Alignment of XeCl₂ in 10 GW/cm²

Treat XeCl₂ as a rigid linear rotor with B = 1.137 GHz. A nonresonant laser of 10 GW/cm², polarized linearly, acts on its polarizability anisotropy of 16 Å³ (B3LYP/def2-TZVPPD). The coupling is 0.3163 GHz per Å³·GW/cm². In units of B, rounded, with constants dropped and nuclear spin ignored,

H = J² − 44.5 cos²θ,

where θ is the angle between axis and field. The angular momentum J has projection M = 3 on the field. Bound the lowest energy E in this sector, and its ⟨cos²θ⟩. All claims are about this model, not about experiment.

Bounds, including derived ones and the tabulated min U and max U, are rounded outwards (lower ones down, upper ones up). Slacks come from the printed numbers.

Put c = cos θ and write the state's θ dependence as (1 − c²)^(3/2)f(c). Then H takes f to −(1 − c²)f″ + 8cf′ + (12 − 44.5c²)f. Dropping the derivatives gives E ≥ −32.50, from c = −1. The field-free state f = 1 has ⟨c⟩ = 0 and ⟨c²⟩ = 1/9, so E ≤ 7.056.

For f = exp(∫W dc) the local energy is

U = 12 − 44.5c² + 8cW − (1 − c²)(W′ + W²),

and Barta's inequalities put E between its least and greatest values on [−1, 1]. The least is concave in W, so finding a good polynomial W is a convex problem.

W = 5.6c gives U = 6.4 − 25.46c² + 31.36c⁴, with minima 1.23 at c = ±0.64.

W = 6.7c − 2.35c³ gives U = 5.3 − 22.04c² + 50.53c⁴ − 37.0125c⁶ + 5.5225c⁸, with minima 2.265 at c = ±0.57 and 2.300 at c = ±1.

W = 8.03c − 6.984c³ + 3.96c⁵ gives U ≈ 3.97 − 15.7589c² + 80.0199c⁴ − 173.0569c⁶ + 167.6871c⁸ − 70.9949c¹⁰ + 15.6816c¹², with minima 2.879 at c = ±0.43 and 2.879 at c = ±0.79.

In the table, Ritz's upper bound uses a polynomial f of one degree more than W. Degree 25 gives E ≤ 3.09181432, which is 3.96 below the field-free state's energy. Slack is the distance from min U up to that bound, relative to 3.96. The moments are those of the dual optimum, an uncertified distribution on the lowest points of U.

degree of W | min U | slack | max U | Ritz | ⟨c²⟩ | time
1 | 1.2 | 48% | 12.3 | 3.73 | 0.410 | 40 ms
3 | 2.26 | 21% | 5.3 | 3.122 | 0.380 | 60 ms
5 | 2.87 | 5.6% | 7.6 | 3.09227 | 0.359 | 90 ms
7 | 2.98 | 2.8% | 3.59 | 3.0918173 | 0.353 | 100 ms
9 | 3.062 | 0.75% | 5.5 | 3.09181433 | 0.347 | 200 ms
11 | 3.078 | 0.35% | 3.23 | 3.09181432 | 0.346 | 200 ms

The state of degree 25 has ⟨c²⟩ = 0.343. Altogether 3.078 ≤ E ≤ 3.09181432, or about 3.515 GHz for XeCl₂. Ritz's bound is at least as close as Barta's in every row.

E is concave in the coupling x = 44.5 of cos²θ, with slope −⟨cos²θ⟩. Lower bounds on either side (each from its own W), with the Ritz bound at x (rounded up), therefore enclose the slope. W of degree 1 gives E ≥ 9.9 at x = 14.5 and E ≥ −13.3 at 74.5, so (9.9 − 3.1)/30 ≤ ⟨cos²θ⟩ ≤ (3.1 + 13.3)/30, or 0.22 ≤ ⟨cos²θ⟩ ≤ 0.55. W of degree 3 gives E ≥ 5.6 at x = 34.5 and E ≥ −1.9 at 54.5, so (5.6 − 3.1)/10 ≤ ⟨cos²θ⟩ ≤ (3.1 + 1.9)/10, or 0.25 ≤ ⟨cos²θ⟩ ≤ 0.50. W of degree 11 gives E ≥ 3.42 at x = 43.5 and E ≥ 2.728 at 45.5, so (3.42 − 3.092)/1 ≤ ⟨cos²θ⟩ ≤ (3.092 − 2.728)/1, or 0.328 ≤ ⟨cos²θ⟩ ≤ 0.364.

Gaps and ratios use the printed bounds unless stated. Intermediate decimals and uncertified values are each rounded from full precision. The final lower bound is the table's at degree 11.